Quantum Max Cut on a polyhedron of 12 triangles and 4 quadrilaterals, with weights

On 12 qubits, hᵢⱼ = (1 − SWAPᵢⱼ)/2 projects on a singlet. Bound the top eigenvalue λ of Σ w hᵢⱼ over the 26 edges:
w = 2 on 1–5, 1–9, 3–4, 3–9, 4–5, 4–12, 5–7, 7–11, 9–11, 11–12
w = 1 on 1–2, 1–8, 2–3, 2–4, 2–5, 3–10, 4–6, 5–6, 6–7, 6–12, 7–8, 8–9, 8–11, 9–10, 10–11, 10–12

Bounds are rounded outwards (lower ones down, upper ones up). Percentages come from the printed bounds, and the share of λ that the matching achieves is rounded down.

Any state's score bounds λ from below. A maximum cut, {1,3,5,6,8,11,12} | {2,4,7,9,10}, misses 1–5, 1–8, 2–4, 5–6, 6–12, 8–11, 9–10, 11–12, and scores 26/2 as a product state. Singlets on the matching 1–5, 3–9, 4–12, 7–11 leave 1/4 on the other edges, and score 8 + 28/4 = 15.

From above, a star of d edges has Σh ≤ (d+1)/2, so the positive parts of 2⟨h⟩ − 1 form a fractional matching. Its dual, yᵢ + yⱼ ≥ w with y = 1 on {1,3,4,5,7,9,11,12} (0 elsewhere), gives λ ≤ (36 + 8)/2 = 22.

Squares of Hermitian operators are nonnegative, and expand by h² = h and {hᵢⱼ, hᵢₖ} = (hᵢⱼ + hᵢₖ − hⱼₖ)/2. Images are under the 8 symmetries generated by (1 3)(4 5)(7 12)(8 10), (1 7)(2 6)(3 12)(9 11) and (1 7 12 3)(2 8 6 10)(4 9 5 11).
  (6 − 2(h₁,₂ + h₁,₈) − 3(h₁,₅ + h₁,₉))² = 36 − 12(h₁,₂ + h₁,₈) − 16.5(h₁,₅ + h₁,₉) − 3(h₂,₅ + h₂,₉ + h₅,₈ + h₈,₉) − 2h₂,₈ − 4.5h₅,₉, weight 5, 4 images
  (10 − 4(h₁,₅ + h₅,₇) − 2(h₂,₅ + h₅,₆) − 5h₄,₅)² = 100 − 38(h₁,₅ + h₅,₇) − 21(h₂,₅ + h₅,₆) − 45h₄,₅ − 4(h₁,₂ + h₁,₆ + h₂,₇ + h₆,₇) − 10(h₁,₄ + h₄,₇) − 8h₁,₇ − 5(h₂,₄ + h₄,₆) − 2h₂,₆, weight 2, 4 images
  (3 − 2(h₁,₂ + h₁,₅ + h₂,₅))² = 9 − 6(h₁,₂ + h₁,₅ + h₂,₅), weight 4, 8 images
The weighted sum is ≥ 0, with constant 4×5×36 + 4×2×100 + 8×4×9 = 1808. Dropping non-edges, each coefficient of −h should reach 91w:
  8 edges like 1–2: 5×12 + 2×4 + 4×6 = 92
  8 edges like 1–5: 5×16.5 + 2×38 + 4×6 = 182.5
  8 edges like 2–4: 5×3 + 2×5 + 2×21 + 4×6 = 91
  4–5, 9–11: 2×2×45 = 180, short by 2 each
Since h ≤ 1, λ ≤ (1808 + 4)/91 < 19.9121.

Diagonalization certifies 17.8682 ≤ λ ≤ 17.8683. Measured from the lower end, the stars are 23% off and these squares 11%. At level k of a hierarchy, a semidefinite program finds the best sum of squares of degree-k polynomials in Paulis or swaps:
  Pauli level 1 (13 moments): λ ≤ 24.7280, 38% off
  swap level 1 (225 moments, 0.1 s): λ ≤ 18.4917, 3.5% off
  Pauli level 2 (225 moments, 0.3 s): λ ≤ 18.2113, 1.9% off

Uncertified ⟨h⟩ at swap level 1 (in brackets, the top eigenstate), for one edge of each symmetry class: 0.55 (0.55) on 1–2, 0.57 (0.54) on 1–5, 0.28 (0.28) on 2–4, 0.66 (0.66) on 4–5.

Total spin 6 scores 0. For each lower total spin S, the top eigenvalue, and its bound from swap level 1 with ⟨hS²⟩ = S(S+1)⟨h⟩ imposed:
  S = 5, irrep [11,1], dimension 12 − 1 = 11: x/2 ≈ 5.761, where x³ − 20x² + 114x − 188 = 0; bound 5.944
  S = 4, irrep [10,2], dimension 66 − 12 = 54: 11.194; bound 11.427
  S = 3, irrep [9,3], dimension 220 − 66 = 154: 14.366; bound 15.152
  S = 2, irrep [8,4], dimension 495 − 220 = 275: 16.384; bound 17.378
  S = 1, irrep [7,5], dimension 792 − 495 = 297: 17.527; bound 18.453
  S = 0, irrep [6,6], dimension 924 − 792 = 132: 17.868; bound 18.416
Only S = 0 and 1 have bounds reaching λ.

By the printed squares alone, the matching achieves 15/19.9121 ≥ 75.3% of λ.